Bounds on the spin states of two spin-1 ions joined by a ligand at 90°

The cluster has six orbitals and eight electrons, with model parameters in eV:
- ions A and B: orbitals d₁ and d₂ at ε = −8; U = 6, J = 1
- ligand L: orbitals x and y at ε = −6; U = 3, J = 0.6
Each atom has Σ εᵢnᵢ + U Σ nᵢ↑nᵢ↓, plus Kanamori's (U − 5J/2)nᵢnⱼ − 2J Sᵢ·Sⱼ + J(c†ᵢ↑c†ᵢ↓cⱼ↓cⱼ↑ + h.c.) for each pair of its orbitals. The hopping −t Σσ (c†ᵢσ cⱼσ + h.c.) has t = 0.57 for A(d₁)–L(x), A(d₁)–L(y) and B(d₁)–L(y); t = −0.57 for B(d₁)–L(x); t = 0.1 for A(d₁)–B(d₁).

E(S) is this finite model's lowest energy with total spin S, measured from −38 eV, the rounded minimum without hopping. Which spin is lowest, and how much of the Hilbert space does a proof need?

Bounds are rounded outwards (lower ones down, upper ones up, after a tiny safety margin that can shift even round values). Differences and percentages come from the printed numbers.

Write n(s) for an atom with n electrons and spin s. The atomic multiplets used below are
- A and B: 1(1/2) at −8; 2(1) at −13; 2(0) at −11; 3(1/2) at −11
- L: 2(1) at −10.8; 2(0) at −9.6 and −8.4; 3(1/2) at −12; 4(0) at −12

Sort the states of spin S into classes by the multiplet on each atom, merging classes that differ by a symmetry of the bond pattern. If a state's parts have lengths xₖ, then ⟨H⟩ ≥ Σ fₖxₖ² − 2Σ τₖₗxₖxₗ, where fₖ is class k's atomic energy and τₖₗ, for l < k, is the norm of the hopping between two classes. So this comparison matrix's lowest eigenvalue bounds E(S) from below. H also conserves the parity of the electron count in each of {A(d₁), L(x), L(y), B(d₁)}, A(d₂) and B(d₂), so each parity sector can have its own matrix, and E(S) is at least the least of their bounds. Numerically a lowest state lies in (even, odd, odd) for S = 0, 1 and 2. There the matrix has eight classes for S = 0, eight classes for S = 1 and three classes for S = 2. Hopping within a class lowers f by the amount shown.

class | A L B | f | τ to earlier rows, S = 0 | τ to earlier rows, S = 1 | τ to earlier rows, S = 2 | x² at the bound, S = 2 | true weight
1 | 2(1) 4(0) 2(1) | 0 | – | – | – | 0.790 | 0.800
2 | 2(1) 4(0) 2(0) | 2 | no such state | – | no such state | – | –
3 | 3(1/2) 3(1/2) 2(1) | 2 | 1.14 to 1, 0.0500 within | 1.14 to 1, 0.806 to 2, 0.100 within | 1.14 to 1, 0.100 within | 0.202 | 0.192
4 | 2(0) 4(0) 2(0) | 4 | – | no such state | no such state | – | –
5 | 3(1/2) 3(1/2) 2(0) | 4 | 0.0866 to 3, 1.14 to 4, 0.0500 within | 0.806 to 2, 0.0866 to 3, 0.0500 within | no such state | – | –
6 | 3(1/2) 2(1) 3(1/2) | 5.2 | 0.570 to 3, 0.987 to 5 | 0.987 to 3, 0.806 to 5 | 1.14 to 3 | 0.008 | 0.008
7 | 3(1/2) 2(0) 3(1/2) | 6.4 | 0.987 to 3, 0.570 to 5 | 0.987 to 3, 0.570 to 5 | no such state | – | –
8 | 3(1/2) 4(0) 1(1/2) | 7 | 0.173 to 1, 0.987 to 3, 0.100 to 4, 0.570 to 5 | 0.141 to 1, 0.141 to 2, 0.987 to 3, 0.570 to 5 | no such state | – | –
9 | 3(1/2) 2(0) 3(1/2) | 7.6 | 0.987 to 3, 0.570 to 5 | 0.987 to 3, 0.570 to 5 | no such state | – | –

With their entries unrounded, the matrices' lowest eigenvalues are at least −0.6448, −0.7647 and −0.5771. Next, keep all states below a cut in f. Alone they give an upper bound. Keeping their coupling to the rest, whose own block is replaced by floors from its comparison matrix, gives a lower bound. For S = 2 the cuts keep 1, 9, 13 and 15 of 15 states. The last row is a verified diagonalization, and the others took 0.4 s in all.

method | E(0) | E(1) | E(2)
classes by charge alone | ≥ −1.1528 | ≥ −0.9380 | ≥ −0.5932
classes by multiplet | ≥ −0.6805 | ≥ −0.9034 | ≥ −0.5932
classes by multiplet and parity | ≥ −0.6448 | ≥ −0.7647 | ≥ −0.5771
cut at 1 eV | [−0.645, 0.001] | [−0.765, 0.001] | [−0.578, 0.001]
cut at 3 eV | [−0.622, −0.516] | [−0.5621, −0.5167] | [−0.5582, −0.5171]
cut at 6 eV | [−0.5564, −0.5271] | [−0.5570, −0.5377] | [−0.5582, −0.5581]
cut at 10 eV | [−0.5564, −0.5563] | [−0.5570, −0.5569] | [−0.5582, −0.5581]
all states | [−0.55640, −0.55639] | [−0.55698, −0.55697] | [−0.55813, −0.55812]

For S = 2 the multiplet bound in the sector shown misses the last row's upper end by 0.01898 eV, or 3.4% of |E(2)|, which measures the gain from hopping. Making the true state's couplings between classes all negative changes nothing, so the slack comes from its parts not attaining the norms and floors. The ground state is a quintet, and the triplet is 1.14 to 1.16 meV higher. Given its upper bound, the rows down to the cut at 6 eV already exclude the other spins shown. Comparing the bounds by multiplet and parity with each other would wrongly favour S = 1. Successive intervals from S = 0 are in the ratio 1 : 1.98, where a Heisenberg coupling gives 1 : 2 and pure double exchange gives equal ones.

With every hopping scaled, the bound by multiplet and parity and a numerical eigenvector give these brackets.

factor | E(0) | E(1) | E(2) | width/|E(2)|
0.25 | [−0.0414, −0.0403] | [−0.0421, −0.0402] | [−0.04062, −0.04012] | 1.2%
0.5 | [−0.1655, −0.1556] | [−0.176, −0.155] | [−0.1587, −0.1552] | 2.3%
1.5 | [−1.382, −1.100] | [−1.735, −1.103] | [−1.151, −1.108] | 3.9%
2 | [−2.308, −1.728] | [−2.918, −1.732] | [−1.812, −1.742] | 4.0%